Local energies for the transverse-field Ising model on a triangle with three tails

The bonds ⟨ij⟩ are 1–2, 1–3, 1–4, 2–3, 2–5, 3–6. With Pauli matrices, H = Σ J ZᵢZⱼ − Σ h Xᵢ. Enclose the lowest eigenvalue E₀ for
  (a) J = −1; h = 2
  (b) J = 1; h = 1

Bounds are rounded outwards (lower ones down, upper ones up). Percentages come from the rounded numbers as printed.

(a) No off-diagonal element is positive, so by Perron–Frobenius some ground state is nonnegative and has every symmetry. Up to the site permutations (1 2 3)(4 5 6) and (1 2)(4 5), and flipping all spins, the amplitudes (with their weights) are ψ₁ on ↑↑↑↑↑↑ (2), ψ₂ on ↓↑↑↑↑↑ (6), ψ₃ on ↑↑↑↓↑↑ (6), ψ₄ on ↓↓↑↑↑↑ (6), ψ₅ on ↓↑↑↓↑↑ (6), ψ₆ on ↓↑↑↑↓↑ (12), ψ₇ on ↑↑↑↓↓↑ (6), ψ₈ on ↓↓↓↑↑↑ (2), ψ₉ on ↓↓↑↓↑↑ (12), ψ₁₀ on ↓↓↑↑↑↓ (6). The weight w counts the configurations that share an amplitude. H is symmetric for the squared norm Σ wψ², and ⟨H⟩ = Σ wψ(Hψ)/Σ wψ². On the amplitudes, H acts as
  (Hψ)₁ = −6ψ₁ − 6ψ₂ − 6ψ₃
  (Hψ)₂ = −2ψ₁ − 4ψ₄ − 2ψ₅ − 4ψ₆
  (Hψ)₃ = −2ψ₁ − 4ψ₃ − 2ψ₅ − 4ψ₆ − 4ψ₇
  (Hψ)₄ = −4ψ₂ + 2ψ₄ − 2ψ₈ − 4ψ₉ − 2ψ₁₀
  (Hψ)₅ = −2ψ₂ − 2ψ₃ − 2ψ₅ − 8ψ₉
  (Hψ)₆ = −2ψ₂ − 2ψ₃ + 2ψ₆ − 4ψ₉ − 4ψ₁₀
  (Hψ)₇ = −4ψ₃ − 2ψ₇ − 2ψ₈ − 4ψ₉ − 2ψ₁₀
  (Hψ)₈ = −6ψ₄ − 6ψ₇
  (Hψ)₉ = −2ψ₄ − 4ψ₅ − 4ψ₆ − 2ψ₇
  (Hψ)₁₀ = −2ψ₄ − 8ψ₆ − 2ψ₇ + 4ψ₁₀
The row sums are −18, −12, −16, −10, −14, −10, −14, −12, −12, −8, so E₀ ≥ −18 (Gershgorin).

For any positive ψ, the lowest level is a weighted average of the entry-by-entry ratios Hψ/ψ, as the overlap of ψ with that nonnegative ground state shows. So the least ratio is a lower bound (Barta), while ⟨H⟩ is an upper bound. ψ = (5, 3, 4, 3, 3, 3, 3, 3, 3, 2) gives Hψ = (−72, −40, −56, −28, −44, −28, −44, −36, −36, −28), with ratios of about −14.4, −13.33, −14, −9.33, −14.67, −9.33, −14.67, −12, −12, −14. The least gives E₀ ≥ −44/3 ≥ −14.6667, and ⟨H⟩ = (−720 − 720 − 1344 − 504 − 792 − 1008 − 792 − 216 − 1296 − 336)/(50 + 54 + 96 + 54 + 54 + 108 + 54 + 18 + 108 + 24) = −1932/155 ≤ −12.4645.

ψ = (18, 8, 13, 6, 9, 6, 10, 8, 7, 5) gives Hψ = (−234, −102, −170, −74, −116, −78, −126, −96, −92, −60), with ratios of about −13, −12.75, −13.08, −12.33, −12.89, −13, −12.6, −12, −13.14, −12. The least gives E₀ ≥ −92/7 ≥ −13.1429, and ⟨H⟩ = (−8424 − 4896 − 13260 − 2664 − 6264 − 5616 − 7560 − 1536 − 7728 − 1800)/(648 + 384 + 1014 + 216 + 486 + 432 + 600 + 128 + 588 + 150) ≤ −12.8600.

Hence −13.1429 ≤ E₀ ≤ −12.8600, a gap of 4.1% of the trial energy's depth below the best unsymmetrized configuration (at −6). Numerically (uncertified) E₀ ≈ −12.8695, so the lower bound has 97% of the slack.

(b) Now
  (Hψ)₁ = 6ψ₁ − 3ψ₂ − 3ψ₃
  (Hψ)₂ = −ψ₁ − 2ψ₄ − ψ₅ − 2ψ₆
  (Hψ)₃ = −ψ₁ + 4ψ₃ − ψ₅ − 2ψ₆ − 2ψ₇
  (Hψ)₄ = −2ψ₂ − 2ψ₄ − ψ₈ − 2ψ₉ − ψ₁₀
  (Hψ)₅ = −ψ₂ − ψ₃ + 2ψ₅ − 4ψ₉
  (Hψ)₆ = −ψ₂ − ψ₃ − 2ψ₆ − 2ψ₉ − 2ψ₁₀
  (Hψ)₇ = −2ψ₃ + 2ψ₇ − ψ₈ − 2ψ₉ − ψ₁₀
  (Hψ)₈ = −3ψ₄ − 3ψ₇
  (Hψ)₉ = −ψ₄ − 2ψ₅ − 2ψ₆ − ψ₇
  (Hψ)₁₀ = −ψ₄ − 4ψ₆ − ψ₇ − 4ψ₁₀
The row sums are 0, −6, −2, −8, −4, −8, −4, −6, −6, −10, so E₀ ≥ −10.

ψ = (2, 3, 2, 4, 2, 4, 2, 3, 3, 6) gives Hψ = (−3, −20, −8, −29, −13, −31, −15, −18, −18, −46), with ratios of about −1.5, −6.67, −4, −7.25, −6.5, −7.75, −7.5, −6, −6, −7.67. The least gives E₀ ≥ −31/4 = −7.75, and ⟨H⟩ = (−12 − 360 − 96 − 696 − 156 − 1488 − 180 − 108 − 648 − 1656)/(8 + 54 + 24 + 96 + 24 + 192 + 24 + 18 + 108 + 216) = −1350/191 ≤ −7.0680.

ψ = (3, 8, 4, 11, 5, 12, 6, 7, 7, 19) gives Hψ = (−18, −54, −28, −78, −30, −88, −36, −51, −51, −141), with ratios of about −6, −6.75, −7, −7.09, −6, −7.33, −6, −7.29, −7.29, −7.42. The least gives E₀ ≥ −141/19 ≥ −7.4211, and ⟨H⟩ = (−108 − 2592 − 672 − 5148 − 900 − 12672 − 1296 − 714 − 4284 − 16074)/(18 + 384 + 96 + 726 + 150 + 1728 + 216 + 98 + 588 + 2166) = −4446/617 ≤ −7.2058.

Hence −7.4211 ≤ E₀ ≤ −7.2058, a gap of 6.7% of the trial energy's depth below the best unsymmetrized configuration (at −4). Numerically E₀ ≈ −7.2268, so the lower bound has 90% of the slack.